Building a superpotential for the smeared Cornell potential for strangeonium, one function at a time

In the continuum in three dimensions, H = −2∇² + V(r), in GeV and GeV⁻¹, for two quarks of mass 0.5, with V(r) = −0.6 erf(0.5r)/r + 0.18r. Bound the lowest level E with ℓ = 2 and with ℓ = 4 by factorizing H. Errors are relative to the kinetic energy.

Bounds are rounded outwards (lower ones down, upper ones up). Errors come from the printed numbers, unless stated otherwise.

For ℓ = 2 and any φ(r), let A = d/dr − 3/r + φ. On reduced radial functions H = 2A†A + L, where L = V + 2(φ′ + 6φ/r − φ²), so E ≥ inf L (Barta), as A†A ≥ 0. If the solution of Au = 0 has a finite norm and energy, it gives the upper bound ⟨L⟩. Maximizing inf L is a convex problem. Of 32 candidate terms, each step adds the one that does best and can be rounded and proved in interval arithmetic, with near ties going to the shorter formula. A few of the others, picked by rank, are compared with it, using unrounded and uncertified optima. The tables give each step's bounds, L at a few radii, and the time to round and prove the lower bound. Errors are measured from the middle of the node count's interval.

1. Alone, √r leaves an error of 5.8%. Using r/√(25 + r²) instead would make it 1.5 times as large, and using r e^(−0.1r) instead would make it 1.5 times as large. With φ = 0.22√r, L = 2.86/√r + 0.0832r − 0.6 erf(0.5r)/r ≥ 1.566, tightest at r ≈ 5.9. Here u = r³ exp(−11r^(3/2)/75).
2. Adding r/√(400 + r²) removes 94% of the error. That gain would be 98% as large with r/(400 + r²), under 1% with a constant and under 1% with 1/r. With φ = 0.124√r + 0.817r/√(400 + r²), L = 1.612/√r + 0.149248r − 0.6 erf(0.5r)/r + 11.438/√(400 + r²) − 0.405232r^(3/2)/√(400 + r²) − 1.334978r²/(400 + r²) − 1.634r²/(400 + r²)^(3/2) ≥ 1.599, tightest at r ≈ 5.1 and 9.7. Here u = r³ exp(−31r^(3/2)/375 − 0.817√(400 + r²)).
3. Adding r/(25 + r²) removes 88% of the error. That gain would be 66% as large with r e^(−0.2r), under 1% with 1/(5 + r) and under 1% with 1/r. With φ = 0.06√r + 1.1655r/√(400 + r²) + 0.559r/(25 + r²), φ′ = 0.03/√r + 466.2/(400 + r²)^(3/2) − 0.559(5 + r)(r − 5)/(25 + r²)² and L ≥ 1.60088, tightest at r ≈ 3.7 and 5.7.

A validated node count gives 1.60114090 < E < 1.60114091, with a kinetic energy near 0.604.
step | lower | error | upper | error | L(2) | L(4.3) | L(6) | L(8) | L(10) | time
1 | 1.566 | 5.8% | 1.6032 | 0.34% | 1.936 | 1.598 | 1.567 | 1.602 | 1.676 | 10 ms
2 | 1.599 | 0.35% | 1.601175 | 0.0056% | 1.6836 | 1.5999 | 1.5995 | 1.5996 | 1.5991 | 50 ms
3 | 1.60088 | 0.043% | 1.6011422 | 0.00021% | 1.6140 | 1.60093 | 1.60089 | 1.60089 | 1.60171 | 70 ms

Refitting without one term multiplies the final unrounded error by 100 (√r), 28 (r/√(400 + r²)) and 8.5 (r/(25 + r²)). At step 3 the dual optimum (uncertified), the lowest-energy distribution that these terms can't rule out, puts probabilities 0.24, 0.37 and 0.39 at r ≈ 3.53, 5.94 and 7.95. Its ⟨r⟩ ≈ 6.15 and ⟨V⟩ ≈ 0.999 compare with the true 6.13 and 0.997.

For ℓ = 4, L = V + 2(φ′ + 10φ/r − φ²).

1. Alone, r e^(−0.05r) leaves an error of 3.6%. Using √r instead would make it 1.1 times as large, and using √(2 + r) instead would make it 1.6 times as large. With φ = 0.1165r e^(−0.05r), L = 0.18r − 0.6 erf(0.5r)/r + 2.563e^(−0.05r) − 0.01165r e^(−0.05r) − 0.0271445r²e^(−0.1r) ≥ 2.224, tightest at r ≈ 0 and 9.6.
2. Adding 1/r removes 31% of the error. That gain would be 102% as large with r e^(−0.25r²) (a longer formula, which leaves nearly the same error). With φ = 0.112r e^(−0.05r) + 0.004/r, L = 0.071968/r² + 0.18r − 0.6 erf(0.5r)/r + 2.462208e^(−0.05r) − 0.0112r e^(−0.05r) − 0.025088r²e^(−0.1r) ≥ 2.233, tightest at r ≈ 8.6.
3. Adding r/√(400 + r²) removes 90% of the error. That gain would be 98% as large with r e^(−0.01r²). With φ = 0.02r e^(−0.05r) + 0.28/r + 1.243r/√(400 + r²), L = 4.8832/r² + 0.18r − 0.6 erf(0.5r)/r + 0.4176e^(−0.05r) − 0.002r e^(−0.05r) − 0.0008r²e^(−0.1r) + 25.95384/√(400 + r²) − 0.09944r²e^(−0.05r)/√(400 + r²) − 3.090098r²/(400 + r²) − 2.486r²/(400 + r²)^(3/2) ≥ 2.2511, tightest at r ≈ 6.3 and 10.

A validated node count gives 2.2531165 < E < 2.2531166, with a kinetic energy near 0.801.
step | lower | error | upper | error | L(4) | L(6.4) | L(8.4) | L(10) | L(11) | time
1 | 2.224 | 3.6% | u ∉ L² | – | 2.340 | 2.279 | 2.233 | 2.225 | 2.237 | 20 ms
2 | 2.233 | 2.5% | u ∉ L² | – | 2.285 | 2.254 | 2.233 | 2.243 | 2.265 | 40 ms
3 | 2.2511 | 0.25% | 2.253154 | 0.0047% | 2.2878 | 2.2512 | 2.2521 | 2.2513 | 2.2518 | 50 ms

At step 3 the dual optimum (uncertified), the lowest-energy distribution that these terms can't rule out, puts probabilities 0.41 and 0.59 at r ≈ 6.15 and 10.1. Its ⟨r⟩ ≈ 8.48 and ⟨V⟩ ≈ 1.45 compare with the true 8.48 and 1.45.

These factorizations alone put the excitation energy between 0.6499 and 0.6523.